Bounds from concavity in the Kondo lattice model on the dimerized chain at n = 1

Spin-½ electrons move on an infinite one-dimensional lattice with sites A and B in each cell. Each site i also has a localized spin ½, labelled i′. Each cell's bonds, with the far end's cell offset in brackets, are of two types:
  α (strong): A–B, with t = 1
  β (weak): B–A(1), with t = 0.8
Each site has two bonds.

  H = −Σ_bonds t T_ij + Σ_sites J_K S_i·S_i′,

with T_ij = Σ_σ (c†_iσ c_jσ + h.c.) and S_i the spin at i. Here J_K = 4. There is n = 1 electron per site, and e is the ground-state energy per site. What do energy bounds at other values of J_K prove about w = ⟨∂H/∂J_K⟩ per site, in any ground state at J_K = 4?

Bounds on e and w are rounded outwards (lower ones down, upper ones up). Gaps come from the printed numbers.

Here w = ⟨S_i·S_i′⟩, averaged over equivalent terms. The ground state at J_K = 4 is a trial state at any other J_K, so e(J_K) ≤ e(4) + (J_K − 4)w. A lower bound at a larger J_K therefore limits w from below, and one at a smaller J_K from above.

Lower bounds come from Anderson's argument. In a symmetry-averaged state equivalent terms have equal means, so one cell of H has the same mean as any cluster operator h with the same total coefficient for each type of term. That mean is at least the lowest level of h over all particle numbers. All sites are equivalent. The coefficients are optimized on the sites A0 B0 A1, and then on A0 B0 A1 B1 A2, there with T_ij and S_i·S_j allowed on further pairs, in 4 s a point. Sites are named by position, so B1 is site B of cell 1. Upper bounds are from matrix-product states of bond dimension up to 56. The gap between the two is given relative to the energy that the upper bound gains over uncorrelated sites, filled at random so as to minimize just the on-site terms.

At J_K = 4, with sites numbered from 1 as listed, the coefficients on three sites round to
  h = −T_12 − 0.8 T_23 + 0.08 S_1·S_1′ + 7.92 S_2·S_2′.
With 0, 1, 2, … electrons the lowest levels are about 0.00, −6.20, −6.281, −6.284, −6.281, −6.20, 0.00. The proved minimum gives e ≥ −6.2843/2 ≥ −3.1422.

At J_K = 8, the coefficients on three sites round to
  h = −T_12 − 0.8 T_23 + 0.02 S_1·S_1′ + 15.98 S_2·S_2′.
The levels are about 0.00, −12.120, −12.137, −12.138, −12.137, −12.120, 0.00. The proved minimum gives e ≥ −12.1380/2 = −6.0690.

The table's other lower bounds, including all those on 5 sites, come from separate certificates that are not shown. Unless stated otherwise, what follows uses the better lower bound in each row.
J_K | lower bound, 3 sites | lower bound, 5 sites | upper bound | uncorrelated sites | gap
0 | −1.2807 | −1.2111 | – | – | –
1 | −1.3903 | −1.3248 | – | – | –
2 | −1.8146 | −1.7929 | −1.7896 | −1.5000 | 1.1%
3 | −2.4455 | −2.4400 | – | – | –
4 | −3.1422 | −3.1403 | −3.1397 | −3.0000 | 0.43%
6 | −4.5927 | −4.5923 | – | – | –
8 | −6.0690 | −6.0689 | −6.0687 | −6.0000 | 0.29%
12 | −9.0458 | −9.0458 | – | – | –
16 | −12.0343 | −12.0343 | – | – | –

The chords from J_K = 4 are:
  to 0: w ≤ (−3.1397 + 1.2111)/4 ≤ −0.482
  to 1: w ≤ (−3.1397 + 1.3248)/3 ≤ −0.604
  to 2: w ≤ (−3.1397 + 1.7929)/2 ≤ −0.673
  to 3: w ≤ (−3.1397 + 2.4400) ≤ −0.699
  to 6: w ≥ (−4.5923 + 3.1397)/2 ≥ −0.727
  to 8: w ≥ (−6.0689 + 3.1397)/4 ≥ −0.733
  to 12: w ≥ (−9.0458 + 3.1397)/8 ≥ −0.739
  to 16: w ≥ (−12.0343 + 3.1397)/12 ≥ −0.742
So −0.727 ≤ w ≤ −0.699, from J_K = 6 and 3. The trial state has −0.714 (uncertified). With three sites the range is −0.727 to −0.694.

At J_K = 2 the best chords go to 3 and 1: w ≥ (−2.4400 + 1.7896) ≥ −0.651 and w ≤ (−1.7896 + 1.3248) ≤ −0.464, against −0.599 in the trial state.
At J_K = 8 the best chords go to 12 and 6: w ≥ (−9.0458 + 6.0687)/4 ≥ −0.745 and w ≤ (−6.0687 + 4.5923)/2 ≤ −0.738, against −0.741 in the trial state.
Thus w falls by at least 0.087 from J_K = 2 to 8. Concavity also fills in the table: e(5) is at least the average of −3.1403 and −4.5923, so at least −3.8663, and at most −3.1397 + 1 × (−0.699) ≤ −3.8387.